Ising star of five spins with a uniform cavity mode

With Pauli matrices X, Y, Z, and no cut-off on the quanta, whose energy is the unit,
H = h + a†a + gV(a + a†), g = 0.2,
h = 0.25(X₁ + X₂ + X₃ + X₄ + X₅) − 0.25(Z₁Z₂ + Z₁Z₃ + Z₁Z₄ + Z₁Z₅),
V = Z₁ + Z₂ + Z₃ + Z₄ + Z₅.
Enclose the lowest energy E.

Bounds are rounded outwards (lower ones down, upper ones up). Gaps come from the printed numbers.

h has the lowest level −1.520. With |A|² = A†A, dropping |a + gV|² leaves h − 0.04V² ≥ −2.253, where
V² = 5 + 2(Z₁Z₂ + Z₁Z₃ + Z₁Z₄ + Z₁Z₅ + Z₂Z₃ + Z₂Z₄ + Z₂Z₅ + Z₃Z₄ + Z₃Z₅ + Z₄Z₅).
The bound ignores the commutators
C = [h, V] = −0.5i(Y₁ + Y₂ + Y₃ + Y₄ + Y₅),
D = [V, C] = −X₁ − X₂ − X₃ − X₄ − X₅,
C†C = 1.25 + 0.5(Y₁Y₂ + Y₁Y₃ + Y₁Y₄ + Y₁Y₅ + Y₂Y₃ + Y₂Y₄ + Y₂Y₅ + Y₃Y₄ + Y₃Y₅ + Y₄Y₅).

Eigenstates have ⟨[H, Va]⟩ = ⟨(C − V)a − gV²⟩ = 0. Adding cg times this and its adjoint turns the square into |a + g(1 − c)V − gcC|², and leaves h − g²[(1 + c²)V² − c(1 − c)D + c²C†C]. Its lowest level, a lower bound on E for any c, is at least −2.252 at c = 0.02, −2.251 at 0.03, −2.251 at 0.05, −2.254 at 0.1 and −2.263 at 0.15 (near the best of eleven values tried, 10 ms in all). For c = 0.05 the operator is
h − 0.0401V² + 0.0019D − 0.0001C†C = −0.200625 + 0.2481(X₁ + X₂ + X₃ + X₄ + X₅) − 0.00005(Y₁Y₂ + Y₁Y₃ + Y₁Y₄ + Y₁Y₅ + Y₂Y₃ + Y₂Y₄ + Y₂Y₅ + Y₃Y₄ + Y₃Y₅ + Y₄Y₅) − 0.3302(Z₁Z₂ + Z₁Z₃ + Z₁Z₄ + Z₁Z₅) − 0.0802(Z₂Z₃ + Z₂Z₄ + Z₂Z₅ + Z₃Z₄ + Z₃Z₅ + Z₄Z₅).

The adiabatic bound works with the coordinate q = (a + a†)/2 instead. The zero-point energy of an oscillator of frequency κ gives a†a ≥ (1 − κ²)q² − (1 − κ)/2, and what is left can be minimized at each q. The lowest level of h + 0.4qV is concave in q, so it lies above its chords, and its slope is at most 2 in size. At q = 0, ±0.2, …, ±1.2 it is at least −1.52, −1.777, −2.114, −2.469, −2.836, −3.21, −3.589. With κ = 0.25 the worst piece is −1.315 − 1.895q + 0.9375q² − 0.375, at q ≈ 1.011, so E ≥ −2.648. A finer and wider grid gives −2.647 at κ = 0.25, and a coherent state at q = 0.95 gives E ≤ −2.212.

Ritz gives −1.942 with 1 quantum, −2.126 with 2, −2.2213 with 4 and −2.2289701 with 8. From below, E ≥ x if every 32×32 pivot Fₙ = h + n − x − (n + 1)g²VFₙ₊₁⁻¹V is positive, where a completed square shows Fₙ ≥ n/2 for large n. With that and Ritz at 18 quanta, E is in [−2.2289745, −2.2289744] (40 ms). Relative to the shift from h's level (≈ 0.709) the gaps are 3.4% (square), 3.1% (commutator) and 59% (adiabatic).

uncertified means | h | V² | D | C†C
lowest level at c = 0 | −1.39 | 21.49 | 2.11 | 0.87
at c = 0.05 | −1.39 | 21.56 | 2.09 | 0.88
Ritz state, with ⟨a†a⟩ ≈ 0.85 | −1.35 | 22.04 | 1.87 | 1.11

As g varies, with the lower bounds on the left:
g | square | commutator (c) | adiabatic (κ) | E | coherent state
0.05 | −1.555 | −1.555 (0.1) | −1.670 (0.8) | [−1.552, −1.551] | −1.520
0.1 | −1.672 | −1.670 (0.1) | −1.915 (0.6) | [−1.658, −1.657] | −1.616
0.15 | −1.895 | −1.893 (0.05) | −2.232 (0.4) | [−1.874, −1.873] | −1.844
0.2 | −2.253 | −2.251 (0.05) | −2.647 (0.25) | [−2.229, −2.228] | −2.212
0.3 | −3.400 | −3.399 (0.02) | −3.847 (0.1) | [−3.382, −3.381] | −3.374
0.4 | −5.096 | −5.096 (0.01) | −5.565 (0.05) | [−5.083, −5.082] | −5.079